Bound states of a waveguide junction with three leads

· · · ↑ · · · · ·
· · A B · C → · ·
· · D E · F · · ·
· · G H I J K L →
· M N · · O · P ·
Q R · · · S · · ·
T · · · · · · · ·

The lettered columns are 3, 1, 3, 2, 2, 3, 2 and 1 wide, and the rows, from the top, 3, 2, 1, 2, 3 and 1 high. Each arrow continues its row or column to infinity. With hard walls, bound the eigenvalues λₙ of −∇² below the continuum.

Bounds are rounded outwards (lower ones down, upper ones up). Gaps and binding energies come from the printed numbers.

The leads are 1, 2 and 3 wide, so the continuum's edge is π²/9 = 1.096623. Hersch's method gives each shared border its own number p, and adds p∫ψ² over that border to the energy on one side and −p∫ψ² on the other, which changes nothing in total. Each piece then separates into intervals with these Robin coefficients at their ends (∞ at walls), and λ₁ is at least the lowest piece's level. The table gives each interval's two coefficients and its ground state, with rounded constants and coordinates measured within the piece, and adds up the exact levels, each rounded down.

piece | x ends: ground state | y ends: ground state | level ≥
A | (∞, 0.15): sin(0.605x) | (−0.06, ∞): sin(0.482(3−y)) | 0.365 + 0.232 = 0.597
B | (−0.15, ∞): sin(0.676(2−x)) | (−0.07, 1.37): sin(0.373(3−y) + 0.27) | 0.457 + 0.139 = 0.596
C | (∞, 0.71): sin(0.772x) | (−0.33, ∞): sin(0.0577(3−y)) | 0.595 + 0.003 = 0.598
D | (∞, 0.25): sin(0.647x) | (0.36, 0.06): cos(0.423y − 0.71) | 0.418 + 0.178 = 0.596
E | (−0.25, ∞): sin(0.583(2−x)) | (0.63, 0.07): cos(0.512y − 0.89) | 0.339 + 0.262 = 0.601
F | (∞, ∞): sin(πx/3) | (−0.67, 0.33): cosh(0.700(2−y) + 0.51) | 1.096 − 0.490 = 0.606
G | (∞, 0.72): sin(0.773x) | (0.58, −0.36): sin(0.102y + 0.17) | 0.598 + 0.010 = 0.608
H | (−0.72, 3.04): sinh(0.656(2−x) + 0.22) | (∞, −0.63): sin(1.02y) | −0.430 + 1.031 = 0.601
I | (−3.04, 0.8): cosh(3.04(2−x) + 0.27) | (∞, ∞): sin(πy) | −9.242 + 9.869 = 0.627
J | (−0.8, 3.04): sinh(0.792(3−x) + 0.27) | (0.7, 0.67): cos(1.11y − 0.56) | −0.628 + 1.226 = 0.598
K | (−3.04, 2.34): cosh(3.04(2−x) + 1.0) | (∞, ∞): sin(πy) | −9.242 + 9.869 = 0.627
L | (−2.34, 3.04): sinh(2.33(1−x) + 1.0) | (3.04, ∞): sin(2.46(1−y)) | −5.449 + 6.056 = 0.607
M | (∞, −1.29): sinh(0.960x) | (1.63, ∞): sin(1.24(2−y)) | −0.923 + 1.549 = 0.626
N | (1.29, ∞): sin(0.853(3−x)) | (∞, −0.58): sinh(0.352y) | 0.726 − 0.124 = 0.602
O | (∞, ∞): sin(πx/3) | (0.72, −0.7): sinh(0.699y + 2.1) | 1.096 − 0.489 = 0.607
P | (∞, ∞): sin(πx) | (∞, −3.04): sinh(3.04y) | 9.869 − 9.242 = 0.627
Q | (∞, −0.43): sinh(0.320x) | (1.16, ∞): sin(0.839(3−y)) | −0.103 + 0.703 = 0.600
R | (0.43, ∞): sin(1.80(1−x)) | (∞, −1.63): sinh(1.63y) | 3.256 − 2.657 = 0.599
S | (∞, ∞): sin(πx/3) | (∞, −0.72): sinh(0.699y) | 1.096 − 0.488 = 0.608
T | (∞, ∞): sin(πx/3) | (∞, −1.16): sinh(0.704y) | 1.096 − 0.496 = 0.600

The lead at B, with p = −1.37, has π²/4 − 1.37² ≥ 0.590, the lead at C, with p = −0.71, has π²/9 − 0.71² ≥ 0.592 and the lead at L, with p = −3.04, has π² − 3.04² ≥ 0.628. So λ₁ ≥ 0.590.

Cutting off a lead 1.5 widths down with a Robin wall of coefficient κ leaves a tail that costs at least its threshold minus κ². So λₙ is at least the smaller of that and the cut region's n-th level, which finite elements bound by Lehmann–Goerisch. The same functions, with tails that decay at the rate κ, give upper bounds. Binding is the edge minus the upper bound.

n | widest lead's κ | lower | upper | binding/edge | gap/binding
1 | 0.6899 | 0.620538 | 0.620541 | 43.4% | 0.00063%
2 | 0.2959 | 1.00895 | 1.00899 | 7.99% | 0.046%

Neumann cuts at the arrows' tails (Robin ones in narrower leads) leave level 3 at or above 1.211, so exactly two levels lie below the edge. The maps give the trial probabilities in percent (uncertified), with the sign of ψ, or ± where both signs matter.

n = 1, with under 1% in the leads:
 ·  · 29 14  · <1  ·  ·
 ·  · 34 14  · <1  ·  ·
 ·  ·  6  1 <1 <1 <1 <1
 · <1  2  ·  · <1  · <1
<1 <1  ·  ·  · <1  ·  ·
<1  ·  ·  ·  ·  ·  ·  ·

n = 2, with 24% in the leads:
  ·   ·  <1  <1   · +43   ·   ·
  ·   ·  <1  <1   · +21   ·   ·
  ·   ·  <1  <1  <1  +6  <1  <1
  ·  <1  <1   ·   ·  +5   ·  <1
 <1  <1   ·   ·   ·  +1   ·   ·
 <1   ·   ·   ·   ·   ·   ·   ·